Orientation of ²³Na¹⁹⁷Au in 8 kV/cm and 40 GW/cm²

Treat ²³Na¹⁹⁷Au as a rigid linear rotor with B = 3.705 GHz. A static field of 8 kV/cm acts on its dipole of 6.99 D, and a nonresonant laser of 40 GW/cm², polarized along that field, acts on its polarizability anisotropy of 6.6 Å³ (B3LYP/def2-TZVPPD). The coupling is 0.5034 GHz per D·kV/cm and 0.3163 GHz per Å³·GW/cm². In units of B, rounded, with constants dropped and nuclear spin ignored,

H = J² − 7.6 cos θ − 22.5 cos²θ,

where θ is the angle between axis and field. The angular momentum J has projection M = 1 on the field. Bound the lowest energy E in this sector, and its ⟨cos θ⟩. All claims are about this model, not about experiment.

Bounds, including derived ones and the tabulated min U and max U, are rounded outwards (lower ones down, upper ones up). Slacks come from the printed numbers.

Put c = cos θ and write the state's θ dependence as (1 − c²)^(1/2)f(c). Then H takes f to −(1 − c²)f″ + 4cf′ + (2 − 7.6c − 22.5c²)f. Dropping the derivatives gives E ≥ −28.10, from c = 1. The field-free state f = 1 has ⟨c⟩ = 0 and ⟨c²⟩ = 0.2, so E ≤ −2.500.

For f = exp(∫W dc) the local energy is

U = 2 − 7.6c − 22.5c² + 4cW − (1 − c²)(W′ + W²),

and Barta's inequalities put E between its least and greatest values on [−1, 1]. The least is concave in W, so finding a good polynomial W is a convex problem.

W = 1.9 gives U = −1.61 − 18.89c², with minima −20.50 at c = ±1.

W = 2.1 + 2.3c gives U = −4.71 − 8.86c − 11.88c² + 9.66c³ + 5.29c⁴, with minima −12.100 at c = −1 and −12.307 at c = 0.78.

W = 2.934 + 2.21c − 1.034c² gives U ≈ −8.8184 − 6.7643c − 1.6582c² + 11.3346c³ − 2.2526c⁴ − 4.5703c⁵ + 1.0692c⁶, with minima −11.660 at c = −1, −11.662 at c = 0.69 and −11.660 at c = 1.

In the table, Ritz's upper bound uses a polynomial f of one degree more than W. Degree 25 gives E ≤ −11.55837017, which is 9.06 below the field-free state's energy. Slack is the distance from min U up to that bound, relative to 9.06. The moments are those of the dual optimum, an uncertified distribution on the lowest points of U.

degree of W | min U | slack | max U | Ritz | ⟨c⟩ | ⟨c²⟩ | time
0 | −20.5 | 99% | −1.6 | −6.5 | 0.000 | 1.000 | 30 ms
1 | −12.31 | 8.3% | −3.3 | −9.6 | 0.697 | 0.639 | 50 ms
2 | −11.67 | 1.2% | −7.1 | −11.01 | 0.757 | 0.618 | 60 ms
3 | −11.569 | 0.12% | −9.8 | −11.44 | 0.766 | 0.617 | 80 ms
5 | −11.55860 | 0.0025% | −9.1 | −11.5566 | 0.767 | 0.617 | 200 ms
7 | −11.558398 | 0.00031% | −5.0 | −11.5583605 | 0.767 | 0.617 | 400 ms
10 | −11.5583734 | 3.6×10⁻⁵% | −11.33 | −11.55837017 | 0.767 | 0.617 | 400 ms

The state of degree 25 has ⟨c⟩ = 0.767 and ⟨c²⟩ = 0.617. Altogether −11.5583734 ≤ E ≤ −11.55837017, or about −42.82 GHz for ²³Na¹⁹⁷Au. Barta's lower bound is closer than Ritz's upper one at degree 1, 2, 3 and 5. The constant W = 7.6/4 would make U flat, and the bound exact, if the cos²θ coupling were W² ≈ 3.61 in place of 22.5.

E is concave in the coupling x = 7.6 of cos θ, with slope −⟨cos θ⟩. Lower bounds on either side (each from its own W), with the Ritz bound at x (rounded up), therefore enclose the slope. W of degree 0 gives E ≥ −24 at x = −22.4 and E ≥ −36 at 37.6, so (−24 + 11)/30 ≤ ⟨cos θ⟩ ≤ (−11 + 36)/30, or −0.5 ≤ ⟨cos θ⟩ ≤ 0.9. W of degree 1 gives E ≥ −8.8 at x = −2.4 and E ≥ −19.5 at 17.6, so (−8.8 + 11.5)/10 ≤ ⟨cos θ⟩ ≤ (−11.5 + 19.5)/10, or 0.27 ≤ ⟨cos θ⟩ ≤ 0.80. W of degree 10 gives E ≥ −11.535359 at x = 7.57 and E ≥ −11.581392 at 7.63, so (−11.535359 + 11.55837)/0.03 ≤ ⟨cos θ⟩ ≤ (−11.55837 + 11.581392)/0.03, or 0.76703 ≤ ⟨cos θ⟩ ≤ 0.76740. The mean dipole of ²³Na¹⁹⁷Au along the field is between 5.3615 and 5.3642 D.

Gaps and ratios use the printed bounds unless stated. Intermediate decimals and uncertified values are each rounded from full precision. The final lower bound is the table's at degree 10.